An electron in a layer with an electric field and a Robin wall: Temple and Lehmann bounds

In effective atomic units, H = −½ d²/dz² − ½z acts in the 1D continuum region 0 < z < 4, with ψ = 0 at z = 0 and ∂ψ/∂z = −½ψ at z = 4. The electric force is 0.5, towards the right wall. Enclose E, the lowest level.

Bounds, including intermediate ones, are rounded outwards (lower ones down, upper ones up). Gaps and percentages come from the printed numbers.

If E < ρ ≤ E₂, the second level, then (H − E)(H − ρ) ≥ 0. That gives Temple's E ≥ ⟨H⟩ − variance/(ρ − ⟨H⟩) whenever ⟨H⟩ < ρ. Since −½z ≥ −2, and the second level without it is at least 0.8086, E₂ ≥ −1.192. For a higher floor, a polynomial with one node whose local energy Hψ/ψ is proved to exceed −0.23 shows that E₂ does too. Rounding down, take ρ = −0.3.

Put z = 4x and write ψ = f(x). On 0 < x < 1,
  Hf = [−f″ − 64x f]/32.
The measure is dx, and f needs f(0) = 0 and f′(1) = −2f(1). The first three basis functions are
  f₁ = 4x − 3x²,  Hf₁ = 3/16 − 8x² + 6x³
  f₂ = 5x² − 4x³,  Hf₂ = −5/16 + (3/4)x − 10x³ + 8x⁴
  f₃ = 6x³ − 5x⁴,  Hf₃ = −(9/8)x + (15/8)x² − 12x⁴ + 10x⁵
i, j | ⟨fᵢ, fⱼ⟩ | ⟨fᵢ, Hfⱼ⟩ | ⟨Hfᵢ, Hfⱼ⟩
1, 1 | 17/15 | −97/80 | 13803/8960
1, 2 | 4/5 | −163/168 | 32971/26880
2, 2 | 13/21 | −1303/1680 | 16291/16128
1, 3 | 64/105 | −179/224 | 27691/26880
2, 3 | 1/2 | −6523/10080 | 13571/16128
3, 3 | 53/126 | −913/1680 | 6957/9856

Alone, f₁ has ⟨H⟩ = −291/272 ≈ −1.070 and variance 0.2147. Subtracting 0.2147/0.77 ≈ 0.279 gives E ≥ −1.349.
The 2×2 secular equation 173824ε² + 217952ε − 2689 = 0 has roots −1.2660 and 0.012219 (rounded up), so E ≤ −1.2660. Lehmann's vector, which maximizes the Temple bound, is near
  f = f₁ + 2f₂ = 4x + 7x² − 8x³,
  Hf = −7/16 + (3/2)x − 8x² − 14x³ + 16x⁴,
with ⟨H⟩ = −13769/11440 ≈ −1.204 and variance 0.09148. Subtracting 0.09148/0.904 ≈ 0.101 gives E ≥ −1.305.
The 3×3 secular equation 347136ε³ − 7872ε² − 707792ε − 149403 = 0 has roots −1.2950, −0.21658 and 1.5344 (rounded up), so E ≤ −1.2950. Lehmann's vector is near
  f = f₁ + 4f₃ = 4x − 3x² + 24x³ − 20x⁴,
  Hf = 3/16 − (9/2)x − ½x² + 6x³ − 48x⁴ + 40x⁵,
with ⟨H⟩ = −82155/64208 ≈ −1.27951 and variance 0.01718. Subtracting 0.01718/0.9795 ≈ 0.01754 gives E ≥ −1.2971.

More polynomials close the gap, which is given relative to Δ = E₂ − E ≈ 1.07:
functions | Ritz upper | Temple with Ritz's vector | Lehmann lower | gap/Δ | seconds
1 | −1.06 | −1.35 | −1.35 | 0.27 | 0.002
2 | −1.266 | −1.351 | −1.305 | 0.036 | 0.002
3 | −1.2950 | −1.2997 | −1.2969 | 0.0018 | 0.004
4 | −1.2953 | −1.2974 | −1.2966 | 0.0012 | 0.004
6 | −1.295548 | −1.295573 | −1.295561 | 1.2e-5 | 0.007
8 | −1.29554961 | −1.29555012 | −1.29554987 | 2.4e-7 | 0.01
11 | −1.295549620446 | −1.295549620513 | −1.295549620475 | 2.7e-11 | 0.02

The lower bound that each floor gives, with three functions:
floor | ρ | Lehmann
potential's minimum | −1.192 | −1.32495
local energy | −0.23 | −1.29566
At ρ = −0.3, raising the lower bound from −1.2969 to −1.295549620475 closes 71% of the 3-function gap.

The lowest level of H + gz is concave in g, with slope ⟨z⟩. Local-energy bounds put it above −1.263902 at g = 0.01, above −1.327259 at g = −0.01 and below −1.295549 at g = 0. The two chords give 3.1647 ≤ ⟨z⟩ ≤ 3.1710.